A quadrilateral in the magnetic field B = 1.2

The vertices are (0, 0), (1, 0), (7, 1) and (1, 4). Bound the lowest eigenvalue λ₁ of the continuum (−i∇ − A)², with curl A = B and hard walls.

Bounds, including that on |A|, are rounded outwards (lower ones down, upper ones up). Percentages come from the printed bounds.

The flux is 1.2×14/2π = 2.67 quanta. Take A = B(−0.7y + 1.3, 0.3x − 0.7).

corner | A/B | squared
(0, 0) | (1.3, −0.7) | 2.18
(1, 0) | (1.3, −0.4) | 1.85
(7, 1) | (0.6, 1.4) | 2.32
(1, 4) | (−1.5, −0.4) | 2.41

So |A| ≤ 1.56B, and by the triangle inequality no √λₙ moves faster than 1.56 per unit of B. If the bound so carried for level n exceeds Ritz value n − 1, Lehmann–Goerisch restores tight lower bounds below n. Each step thus spends at least one level. At B = 0, where Lehmann–Goerisch starts the chain from Liu's bound on a higher level, 1.7582 ≤ λ₁ ≤ 1.7583. Each row carries one bound to the next field, checks it against the Ritz value below it, and encloses λ₁ there.

at the old B | new B | carried bound | Ritz | λ₁
λ₂₀ ≥ 23.18 | 0.04 | (√23.18 − 0.0624)² ≥ 22.58 | λ₁₉ ≤ 22.17 | 1.758 to 1.759
λ₁₉ ≥ 21.98 | 0.06 | (√21.98 − 0.0312)² ≥ 21.68 | λ₁₈ ≤ 21.48 | 1.758 to 1.759
λ₁₈ ≥ 21.27 | 0.11 | (√21.27 − 0.078)² ≥ 20.55 | λ₁₇ ≤ 20.16 | 1.760 to 1.761
λ₁₇ ≥ 20.01 | 0.16 | (√20.01 − 0.078)² ≥ 19.31 | λ₁₆ ≤ 19.17 | 1.762 to 1.763
λ₁₆ ≥ 19.05 | 0.19 | (√19.05 − 0.0468)² ≥ 18.64 | λ₁₅ ≤ 18.47 | 1.764 to 1.765
λ₁₅ ≥ 18.36 | 0.24 | (√18.36 − 0.078)² ≥ 17.69 | λ₁₄ ≤ 17.47 | 1.768 to 1.769
λ₁₄ ≥ 17.38 | 0.39 | (√17.38 − 0.234)² ≥ 15.48 | λ₁₃ ≤ 15.36 | 1.785 to 1.786
λ₁₃ ≥ 15.31 | 0.43 | (√15.31 − 0.0624)² ≥ 14.82 | λ₁₂ ≤ 14.75 | 1.791 to 1.792
λ₁₂ ≥ 14.66 | 0.47 | (√14.66 − 0.0624)² ≥ 14.18 | λ₁₁ ≤ 14.11 | 1.797 to 1.798
λ₁₁ ≥ 14.04 | 0.55 | (√14.04 − 0.1248)² ≥ 13.12 | λ₁₀ ≤ 13.04 | 1.812 to 1.813
λ₁₀ ≥ 12.99 | 0.66 | (√12.99 − 0.1716)² ≥ 11.78 | λ₉ ≤ 11.66 | 1.835 to 1.836
λ₉ ≥ 11.64 | 0.78 | (√11.64 − 0.1872)² ≥ 10.39 | λ₈ ≤ 10.33 | 1.866 to 1.867
λ₈ ≥ 10.30 | 0.84 | (√10.30 − 0.0936)² ≥ 9.707 | λ₇ ≤ 9.620 | 1.883 to 1.884
λ₇ ≥ 9.610 | 0.98 | (√9.610 − 0.2184)² ≥ 8.303 | λ₆ ≤ 8.250 | 1.927 to 1.928
λ₆ ≥ 8.237 | 1.11 | (√8.237 − 0.2028)² ≥ 7.114 | λ₅ ≤ 7.080 | 1.974 to 1.975
λ₅ ≥ 7.074 | 1.2 | (√7.074 − 0.1404)² ≥ 6.346 | λ₄ ≤ 6.028 | 2.01060 to 2.01061

After 16 steps with 611 quintic functions (3.9 s), 2.01060 ≤ λ₁ ≤ 2.01061, a width of 0.0040% of the magnetic shift, which is about 2.01061 − 1.7582 = 0.25241. Also 3.315 ≤ λ₂ ≤ 3.316 and 4.704 ≤ λ₃ ≤ 4.705. The Landau bound λ₁ ≥ B reaches 60% of λ₁, and the diamagnetic bound, which is the field-free 1.7582, reaches 87%. Uncertified, the field-free state has the position covariance C ≈ [0.541, −0.021; −0.021, 0.307], so its shift B² det C/tr C ≈ 0.281 in the best linear gauge is 1.11 times the true one.